Order of two Bloch levels at k = (0, 1, 0) in a base-centred monoclinic lattice with space group Cm

A particle in the infinite continuum has H = −∇² + V, with

V = −0.2 C₁ + 0.2 C₂ + 0.1 C₃
C₁ = cos x cos y
C₂ = cos z
C₃ = sin(x − z) cos y

The coordinates are the phases bᵢ·r of the conventional cell's reciprocal basis, so ∇² = ∂x² + 0.5∂x∂z + 0.75∂y² + 2∂z², with energies in units of ħ²b₁²/2m. Reciprocal vectors G = (h, j, l) have integer entries with h + j even, and |G|² = h² + 0.5hl + 0.75j² + 2l².

At Bloch vector k = (0, 1, 0), sector A is odd under (x, y, z) → (x, −y, z). Sector B is even under (x, −y, z). Bound their lowest levels, E_A and E_B, and Δ = E_B − E_A.

Bounds are rounded outwards (lower ones down, upper ones up). Percentages, and bounds on Δ for this V, come from the printed numbers.

Term by term V ≥ −(0.2×1 + 0.2×1 + 0.1×1) = −0.5, and subdividing the cell proves V ≥ v = −0.441.

Sector A has symmetrized waves of kinetic energy 0.75, 2.75, 2.75, …, of which nine are needed.

function | kinetic energy t | mean square
f₁ = sin y | 0.75 | 1/2
f₂ = sin y cos z | 2.75 | 1/4
f₃ = sin x sin 2y | 4 | 1/4
f₄ = cos x sin 2y | 4 | 1/4
f₅ = sin(x − z) sin 2y | 5.5 | 1/4
f₆ = cos(x − z) sin 2y | 5.5 | 1/4
f₇ = cos(x + z) sin 2y | 6.5 | 1/4
f₈ = sin y cos 2z | 8.75 | 1/4
f₉ = sin(x − 2z) sin 2y | 11 | 1/4

C₁f₁ = (1/2) f₄
C₂f₁ = f₂
C₃f₁ = (1/2) f₅
Vf₁ = 0.2 f₂ − 0.1 f₄ + 0.05 f₅
C₁f₂ = (1/4) f₆ + (1/4) f₇
C₂f₂ = (1/2) f₁ + (1/2) f₈
C₃f₂ = (1/4) f₃ + (1/4) f₉
Vf₂ = 0.1 f₁ + 0.025 f₃ − 0.05 f₆ − 0.05 f₇ + 0.1 f₈ + 0.025 f₉

So f₁ has energy θ = 0.75, and squared couplings (after normalization) w₂ = 0.2²/2 = 0.02, w₄ = 0.1²/2 = 0.005 and w₅ = 0.05²/2 = 0.00125. Orthogonal to f₁ and f₂, H ≥ t + v ≥ 2.75 − 0.441 = 2.309. So E = 0.7379 is a lower bound if the Schur complement of H − E on f₁ and f₂ is nonnegative. Each other function lowers that by at most the product of its couplings over t + v − E, which leaves 1/2 × [[a, b], [b, c]], with
a = 0.0121 − 0.005/2.8211 − 0.00125/4.3211 ≥ 0.01003
c = 1.00605 − 0.0003125/2.8211 − 0.00125/4.3211 − 0.00125/5.3211 − 0.005/7.5711 − 0.0003125/9.8211 ≥ 1.00472
b = 0.1
As a > 0 and ac ≥ b², E_A ≥ 0.7379. From above, f₁ + u f₂ has energy (0.75 + 0.2 u + 1.375 u²)/(1 + 0.5 u²), and u = −0.1 gives E_A ≤ 0.7401.

Sector B starts at t = 0.75, 1, 1, …, of which eleven are needed.

function | t | mean square
g₁ = cos y | 0.75 | 1/2
g₂ = cos x | 1 | 1/2
g₃ = cos(x − z) | 2.5 | 1/2
g₄ = sin(x − z) | 2.5 | 1/2
g₅ = cos y cos z | 2.75 | 1/4
g₆ = cos y sin z | 2.75 | 1/4
g₇ = cos(x + z) | 3.5 | 1/2
g₈ = cos x cos 2y | 4 | 1/4
g₉ = cos 2x cos y | 4.75 | 1/4
g₁₀ = sin(x − z) cos 2y | 5.5 | 1/4
g₁₁ = sin(2x − z) cos y | 5.75 | 1/4

C₁g₁ = (1/2) g₂ + (1/2) g₈
C₂g₁ = g₅
C₃g₁ = (1/2) g₄ + (1/2) g₁₀
Vg₁ = −0.1 g₂ + 0.05 g₄ + 0.2 g₅ − 0.1 g₈ + 0.05 g₁₀
C₁g₂ = (1/2) g₁ + (1/2) g₉
C₂g₂ = (1/2) g₃ + (1/2) g₇
C₃g₂ = −(1/2) g₆ + (1/2) g₁₁
Vg₂ = −0.1 g₁ + 0.1 g₃ − 0.05 g₆ + 0.1 g₇ − 0.1 g₉ + 0.05 g₁₁

Here θ = 0.75, and w₂ = 0.1² = 0.01, w₄ = 0.05² = 0.0025, w₅ = 0.2²/2 = 0.02, w₈ = 0.1²/2 = 0.005 and w₁₀ = 0.05²/2 = 0.00125. Keeping g₁ and g₂, with E = 0.558 below 1 − 0.441:
a = 0.192 − 0.0025/1.501 − 0.02/1.751 − 0.005/3.001 − 0.00125/4.501 ≥ 0.1769
c = 0.442 − 0.01/1.501 − 0.00125/1.751 − 0.01/2.501 − 0.005/3.751 − 0.00125/4.751 ≥ 0.429
b = −0.1
As a > 0 and ac ≥ b², E_B ≥ 0.558. From above, g₁ + u g₂ has energy (0.75 − 0.2 u + u²)/(1 + u²), and u = 0.35 gives E_B ≤ 0.715.

So far −0.1821 ≤ Δ ≤ −0.0229, which already puts B lower. Now let P project on a sector's n functions of least kinetic energy, listed above or not. Ritz's upper bound ignores the rest. Schur's lower bound keeps the couplings to them, but lowers V to −0.441 among them. Aronszajn's lowers W = V + 0.441 ≥ 0 to WP(PWP)⁻¹PW, and also bounds the second level, which Temple's inequality needs.

sector | n | Ritz (upper) | Schur | Aronszajn | Temple | (upper − best lower)/splitting | time
A | 1 | 0.750 | 0.735 | 0.735 | 0.733 | 41% | 4 ms
A | 3 | 0.7401 | 0.7379 | 0.7379 | 0.7369 | 6.0% | 3 ms
A | 7 | 0.73853 | 0.73821 | 0.73821 | 0.73784 | 0.88% | 4 ms
A | 16 | 0.7382473 | 0.7382397 | 0.7382398 | 0.7382181 | 0.021% | 4 ms
A | 36 | 0.73824018 | 0.73824017 | 0.73824017 | 0.73824014 | 2.7×10⁻⁵% | 6 ms
B | 1 | 0.75 | 0.51 | 0.53 | no bound | 602% | 3 ms
B | 3 | 0.715 | 0.698 | 0.699 | 0.608 | 44% | 4 ms
B | 7 | 0.7041 | 0.7013 | 0.7014 | 0.6763 | 7.4% | 4 ms
B | 17 | 0.701721 | 0.701702 | 0.701702 | 0.701291 | 0.052% | 5 ms
B | 38 | 0.70170397 | 0.70170329 | 0.70170330 | 0.70168047 | 0.0018% | 6 ms

Hence −0.03653688 ≤ Δ ≤ −0.03653620, and B is lower. Among all the levels at this k (uncertified), E_A is band 2 and E_B is band 1.

First-order perturbation theory gives Δ = 0, missing the splitting. Second order gives 0.75 − 0.02/2 − 0.005/3.25 − 0.00125/4.75 ≈ 0.7381984 for A, which is provably too low, by about 0.11% of |Δ|. For B it gives 0.75 − 0.01/0.25 − 0.0025/1.75 − 0.02/2 − 0.005/3.25 − 0.00125/4.75 ≈ 0.6967698, which is provably too low, by about 14% of |Δ|.

By Hellmann–Feynman, ⟨C⟩ is a level's slope in that term's amplitude. Every term has mean 0 in f₁ and g₁. The means in the converged states are uncertified, and the last column is proved.

term | mean in state A | in state B | Δ without the term
C₁ | 0.02 | 0.33 | [−0.00153, −0.00152]
C₂ | −0.10 | −0.10 | [−0.0364, −0.0363]
C₃ | −0.01 | −0.03 | [−0.0352, −0.0351]